Zero-range trimers of two identical ⁸⁸Sr bosons and one ¹⁶¹Dy atom

Two identical ⁸⁸Sr bosons and one ¹⁶¹Dy atom are at rest in the continuum, with orbital angular momentum L = 0. Units are such that ħ²/2m = 1 and 88/161. The ⁸⁸Sr–¹⁶¹Dy and ⁸⁸Sr–⁸⁸Sr pairs have zero-range s-wave forces, which act only while the third particle's wave number q is below Λ = 1. The scattering length is a₁ = −50, −100, −3000, ∞, 1000, 300 or 40 for the first, with a₂ = ∞. Enclose the trimers' energies E = −B.

Bounds and ranges are rounded outwards (lower ends down, upper ends up), with λ and each entry of Schur's maximum rounded up. Percentage excesses and successive ratios come from the printed bounds.

Counting levels. Below the dimer threshold, the number of levels under −B equals the number of eigenvalues above 1 of the Skorniakov–Ter-Martirosian kernel K(q, q′) on 0 < q < Λ (Birman–Schwinger). With k = ħ²/2m, a pair ij and its spectator l have kinetic energy κp² + νq², where κ = kᵢ + kⱼ and ν = kₗ + kᵢkⱼ/κ, and d(q) is the pair's inverse scattering amplitude. Passing a particle k from a pair κ to a pair κ′ contributes w/(π sin φ) times the Legendre function Q₀(z) = artanh(1/z), where sin φ = k/√(κκ′) and w counts the exchanges:
⁸⁸Sr–¹⁶¹Dy has κ = 249/161 and ν ≈ 1.353, so d₁(q) = √(0.8751q² + 0.6466B) − 1/a₁;
⁸⁸Sr–⁸⁸Sr has κ = 2 and ν ≈ 1.047, so d₂(q) = √(0.5233q² + (1/2)B) − 1/a₂;
w = 1 and sin φ ≈ 0.3534 give K₁₁ ≈ 0.9007 Q₀[((249/161)q² + (249/161)q′² + B)/((176/161)qq′)]/√(d₁(q) d₁(q′));
w = √2 and sin φ ≈ 0.5686 give K₁₂ ≈ 0.7917 Q₀[(2q² + (249/161)q′² + B)/(2qq′)]/√(d₁(q) d₂(q′)).
K is symmetric, and its other blocks vanish. These decimals are rounded, and everything is calculated from the unrounded κ, ν and sin φ.

Scale invariance. At B = 1/a = 0 and without the cut-off, each block multiplies q^(is − 1/2) by 2w sinh(φs)/[s sin 2φ cosh(πs/2)], with q measured in units of √κ. At s = 0 these form the matrix [1.0926, 1.8286; 1.8286, 0], whose top eigenvalue is at most λ = 2.455. It falls to 1 at s₀ ∈ [1.02040, 1.02041], so when every a is infinite there is an Efimov tower, with energy ratios tending to exp(2π/s₀) ≈ 472.3. Since Q₀ is positive and falls as B grows, Schur's test rules out levels below −B if d(q) ≥ λq√(ν/κ) for all q < Λ. Take a₁ = −100. The worst q is Λ, so B ≤ max of κ(λΛ√(ν/κ) + 1/a)² − νΛ², that is of 6.74 and 5.27.

Sharper tests. A trace of K² or K⁴ below 1 also excludes levels. For two-sided bounds, K is interpolated at n Gauss points on each of about 5 panels (more at shallower depths). Analyticity bounds the error in the Hilbert–Schmidt norm by a δ ∝ 3⁻ⁿ, and no eigenvalue moves by more. For the lowest level:
test | B ≥ | B ≤ | its excess over the best lower bound | time
Schur's test | – | 6.74 | 12773% | <0.01 s
tr K² < 1 | – | 0.0939 | 79% | 0.05 s
tr K⁴ < 1 | – | 0.0580 | 11% | 0.07 s
n = 7, δ ≈ 0.10 | 0.027 | 0.093 | 78% | 0.09 s
n = 10, δ ≈ 0.0039 | 0.0512 | 0.0536 | 2.4% | 0.1 s
n = 14, δ ≈ 4.8×10⁻⁵ | 0.052343 | 0.052373 | 0.029% | 0.1 s
n = 19, δ ≈ 2.0×10⁻⁷ | 0.05235769 | 0.05235794 | 0.00048% | 0.1 s
At that level K's largest eigenvalues in size are about 1.000, −0.559, 0.201, −0.116 and 0.040; all but the 1 are slack in the traces. The leading eigenvector is 64% ⁸⁸Sr–¹⁶¹Dy and 36% ⁸⁸Sr–⁸⁸Sr. As the depth below threshold shrinks, the three highest eigenvalues rise (uncertified; the trace runs over all, unrounded):
depth | first | second | third | tr K²
5 | 0.0564 | 0.00031 | 2.3×10⁻⁶ | 0.004164
0.5 | 0.4291 | 0.0288 | 0.00220 | 0.2419
0.05 | 1.010 | 0.2059 | 0.0418 | 1.399
0.005 | 1.424 | 0.4894 | 0.1571 | 3.029
0.0005 | 1.652 | 0.7521 | 0.3139 | 4.537
5×10⁻⁶ | 1.781 | 1.005 | 0.5461 | 6.240
5×10⁻⁸ | 1.789 | 1.034 | 0.5981 | 6.614

The spectrum, with n = 19 (14 for the last column) and up to five levels. Depths are measured from the threshold.
a₁ | threshold B | depths of the levels | any other is shallower than
−50 | 0 | [0.04884, 0.04885] | 1×10⁻⁹
−100 | 0 | [0.05235, 0.05236]; [6.251×10⁻⁶, 6.253×10⁻⁶] | 1×10⁻⁹
−3000 | 0 | [0.05588, 0.05589]; [0.0001100, 0.0001101]; [4.928×10⁻⁸, 4.929×10⁻⁸] | 1×10⁻⁹
∞ | 0 | [0.056012, 0.056013]; [0.00011593, 0.00011594]; [2.4548×10⁻⁷, 2.4550×10⁻⁷] | 1×10⁻⁹
1000 | 1.547×10⁻⁶ | [0.05638, 0.05639]; [0.0001330, 0.0001331]; [4.418×10⁻⁷, 4.419×10⁻⁷] | 1×10⁻⁹
300 | 1.718×10⁻⁵ | [0.05724, 0.05725]; [0.0001669, 0.0001670] | 2×10⁻⁹
40 | 0.0009666 | [0.06479, 0.06480]; [0.0001840, 0.0001841] | 1×10⁻⁷
At a = ∞ successive ratios lie in [483.1, 483.2] and [472.2, 472.3], against the limit of about 472.3.